Random pinning in a harmonic stacked honeycomb lattice: the zero-point energy

Atoms of mass 1 on the infinite stacked honeycomb lattice (honeycomb layers directly above one another) have one displacement x each. A site has 3 in-plane bonds and 2 interlayer bonds. A bond costs ½K(x_i − x_j)², with K = 1 (in-plane) and 1 (interlayer), and each site has a tether x². Independently, with probability 1/2, each tether has its stiffness multiplied by 9.
Bound the quantum ground-state energy per atom, e, with ħ = 1.

Bounds and ranges, including those in percent, are rounded outwards (lower ends down, upper ends up). Gaps and other percentages come from the printed bounds.

Let ξ = 1 or 9 be the factor on a tether's stiffness, so that ξ_k = ⟨ξᵏ⟩ = 5, 41, 365, 3281. With D the force-constant matrix in mass-weighted coordinates, e = ½ tr √D per atom. This is 1.304525 to 1.304526 if every ξ = 1, and 2.395063 to 2.395064 if every ξ = 9. It is jointly concave in the ξ's and, as a trace norm, jointly convex in their square roots. By Jensen's inequality, the uniform crystal with ξ = 5 gives e ≤ 1.932, and that with ξ = 4 = ⟨√ξ⟩² gives e ≥ 1.795. Raising one ξ lowers D^(−1/2), and with it the slope of e in any other, so e is also concave in the probability. Two pure domains thus give e ≥ 1/2 × 1.304525 + 1/2 × 2.395063 ≥ 1.849.

At most μ₀ = 1 mode per atom can have ω > 0. The moments μ_k = tr Dᵏ per atom are sums over closed walks on the atoms. Staying has the weight (5 + 2ξ)/m, and stepping along a bond −K/m. Using one tether j times brings a factor ξ_j:
μ₁ = 5 + 2ξ₁ = 15
μ₂ = 30 + 20ξ₁ + 4ξ₂ = 294
μ₃ = 200 + 180ξ₁ + 60ξ₂ + 8ξ₃ = 6480
μ₄ = 1432 + 1600ξ₁ + 680ξ₂ + 40ξ₁² + 160ξ₃ + 16ξ₄ = 149208

Now 2e sums ω over the modes, and μ_k sums ω²ᵏ. By Hölder's inequality, e ≤ ½√(μ₀μ₁) ≤ 1.9365 and e ≥ ½√(μ₁³/μ₂) ≥ 1.6940. Polynomials that are nonnegative for ω ≥ 0 and have no odd power beyond ω, summed over the modes, do better:
(ω − 3)²(ω − 5)²(ω² + 16ω + 79) = ω⁶ − 83ω⁴ + 3811ω² − 15360ω + 17775 ≥ 0, so 30720e ≤ 17775μ₀ + 3811μ₁ − 83μ₂ + μ₃, or e ≤ 1.8561.
ω(ω − 3)²(ω − 5)²(79ω³ + 1264ω² + 7201ω + 15360) = 79ω⁸ − 5597ω⁶ + 145549ω⁴ − 2066175ω² + 3456000ω ≥ 0, so 6912000e ≥ 2066175μ₁ − 145549μ₂ + 5597μ₃ − 79μ₄, or e ≥ 1.8348.

Such polynomials with n double roots need the moments up to μ_2n, and the best roots are Gauss nodes. The moments are exact, from an expansion in the fluctuations of ξ with the listed number of terms.
n | μ_2n/μ_(2n−1) | terms | e ≥ | e ≤ | gap/upper bound | seconds from n − 1 to n
2 | 23.0 | 31 | 1.8407 | 1.8538 | 0.71% | 0.002
3 | 23.6 | 118 | 1.84925 | 1.85221 | 0.16% | 0.003
4 | 23.9 | 425 | 1.85152 | 1.85186 | 0.018% | 0.004
5 | 24.1 | 1497 | 1.851749 | 1.851834 | 0.0046% | 0.01
6 | 24.2 | 5195 | 1.851817 | 1.851828 | 0.00059% | 0.02
7 | 24.4 | 17843 | 1.851824 | 1.851828 | 0.00022% | 0.07
In all, 1.851824 ≤ e ≤ 1.851828.

The random mixture lies 0.109% to 0.110% above two pure domains. At other probabilities, with n = 10:
probability | μ₁ | μ₂ | e ≥ | e ≤ | excess over domains
0.1 | 8.6 | 102 | 1.414347 | 1.414348 | 0.054% to 0.055%
0.25 | 11 | 174 | 1.578730 | 1.578731 | 0.099% to 0.100%
0.75 | 19 | 414 | 2.123914 | 2.123915 | 0.069% to 0.071%
0.9 | 21.4 | 486 | 2.286712 | 2.286713 | 0.030% to 0.031%